How much charge puts NaH¹¹⁺'s 3dδ level at −8?

An electron in ℝ³ has H = −½Δ − λ(11/r_A + 1/r_B) in atomic units, with A and B fixed 0.25 apart. 3dδ is the lowest level with axial angular momentum 2. We enclose the coupling λ at which its energy is −8.

Bounds are rounded outwards (lower ones down, upper ones up), and the denominator ⟨P·WP⟩ is rounded down. Gaps come from the printed bounds.

Put ξ = (r_A+r_B)/0.25, η = (r_B−r_A)/0.25 and ψ = (x+iy)²e^(−0.5ξ)P(ξ,η), with AB along z. Times 2r_Ar_B, the equation becomes LP = λWP, with W = 3ξ + 2.5η ≥ 0.5 and
LP = −(ξ²−1)(P_ξξ − P_ξ) − 6ξ(P_ξ − 0.5P) − (1−η²)(P_ηη − 0.25P) + 6ηP_η.
L is symmetric for the weight [(ξ²−1)(1−η²)]²e^(−ξ), under which ξ and η are independent, with ⟨ξ⟩ = 37/7, ⟨η²⟩ = 1/7, ⟨η⁴⟩ = 1/21, ⟨η⁶⟩ = 5/231 and ⟨η⁸⟩ = 5/429.

λ is the lowest eigenvalue of this problem, and Temple's bound needs a floor ρ under the second. The values of 1/λ are the eigenvalues of the attraction relative to −½Δ + 8. For one charge Z they are (1/4)Z times 1/3 (once), 1/4, 1/5, …, from hydrogen's levels at m = 2. By Weyl's inequality, the sum's second is at most A's second plus B's first. So 1/λ₂ ≤ (11/4)(1/4) + (1/4)(1/3), and ρ = 48/37 will do. Adding the two top ones already gives λ ≥ 1.

L acts as
L(1) = 0.25 + 3ξ − 0.25η²,
L(η) = 6.25η + 3ξη − 0.25η³,
L(η²) = −2 + 14.25η² + 3ξη² − 0.25η⁴,
so P = 12 + 5η + η² has LP = 1 + 36ξ + 31.25η + 15ξη + 11.25η² + 3ξη² − 1.25η³ − 0.25η⁴ and WP = 36ξ + 30η + 15ξη + 12.5η² + 3ξη² + 2.5η³.
Then ⟨P·LP⟩/⟨P·WP⟩ ≈ 2449.024/2439.231, the mean, is between 1.00401 and 1.00402, so λ ≤ 1.00402. The residual f = LP − WP is
1 + 1.25η − 1.25η² − 3.75η³ − 0.25η⁴.
Averaged over η, f² is about 0.789, and its exact coefficients give ⟨f²⟩ ≤ 0.789. The variance is at most ⟨f²/W⟩/⟨P·WP⟩, and W ≥ 0.5 puts that under 0.789/(0.5×2439.231) ≤ 0.000647. Temple's bound, mean − variance/(ρ − mean), is λ ≥ 1.00401 − 0.000647/(48/37 − 1.00402) ≥ 1.0018.

Goerisch's device recovers what W ≥ 0.5 wastes: for any polynomial w, ⟨f²/W⟩ ≤ 2⟨fw⟩ − ⟨Ww²⟩ + ⟨(f−Ww)²⟩/0.5. From 1.58 at w = 0, the best w of degrees (0,1) in ξ and η gives 0.499 (λ ≥ 1.00331), (1,2) gives 0.244 (λ ≥ 1.00366), (1,4) gives 0.111 (λ ≥ 1.00385), (2,6) gives 0.0750 (λ ≥ 1.00390) and (4,8) gives 0.0611 (λ ≥ 1.00392).

At w = 0, dropping any term but the 12 from 12 + 5η + η² leaves [0.58, 1.02] without 5η and [0.983, 1.005] without η².

Lehmann's method maximizes Temple's bound over all P of given degrees in ξ and η, still with ρ = 48/37. The small w has the same degrees as P, and the large w, which the gap refers to, one more in ξ and two more in η. Each row raises whichever degree turns out to help more.
degrees | λ ≥ (small w) | λ ≥ (large w) | λ ≤ | gap/λ | time
(0,0) | 0.605 | 0.981 | 1.014 | 3.3% | 1 ms
(0,1) | 0.9898 | 1.0029 | 1.0043 | 0.14% | 2 ms
(0,2) | 1.003522 | 1.003925 | 1.004011 | 0.0086% | 3 ms
(1,2) | 1.003844 | 1.003973 | 1.004004 | 0.0031% | 7 ms
(2,2) | 1.003888 | 1.003986 | 1.004004 | 0.0018% | 10 ms
(2,3) | 1.0039842 | 1.0039952 | 1.0040016 | 0.00064% | 30 ms
(3,3) | 1.0039947 | 1.0039989 | 1.0040015 | 0.00026% | 40 ms
(4,3) | 1.0039981 | 1.0040003 | 1.0040014 | 0.00011% | 70 ms
(5,3) | 1.00399941 | 1.00400087 | 1.00400137 | 5.0×10⁻⁵% | 0.1 s

By scaling, charges 11 and 1 at the distance 0.25λ have the energy (−8)/λ². By the virial theorem, distance times energy falls as they part, so NaH¹¹⁺ at 0.25 has 3dδ above (−8)/1.004 ≥ −7.969.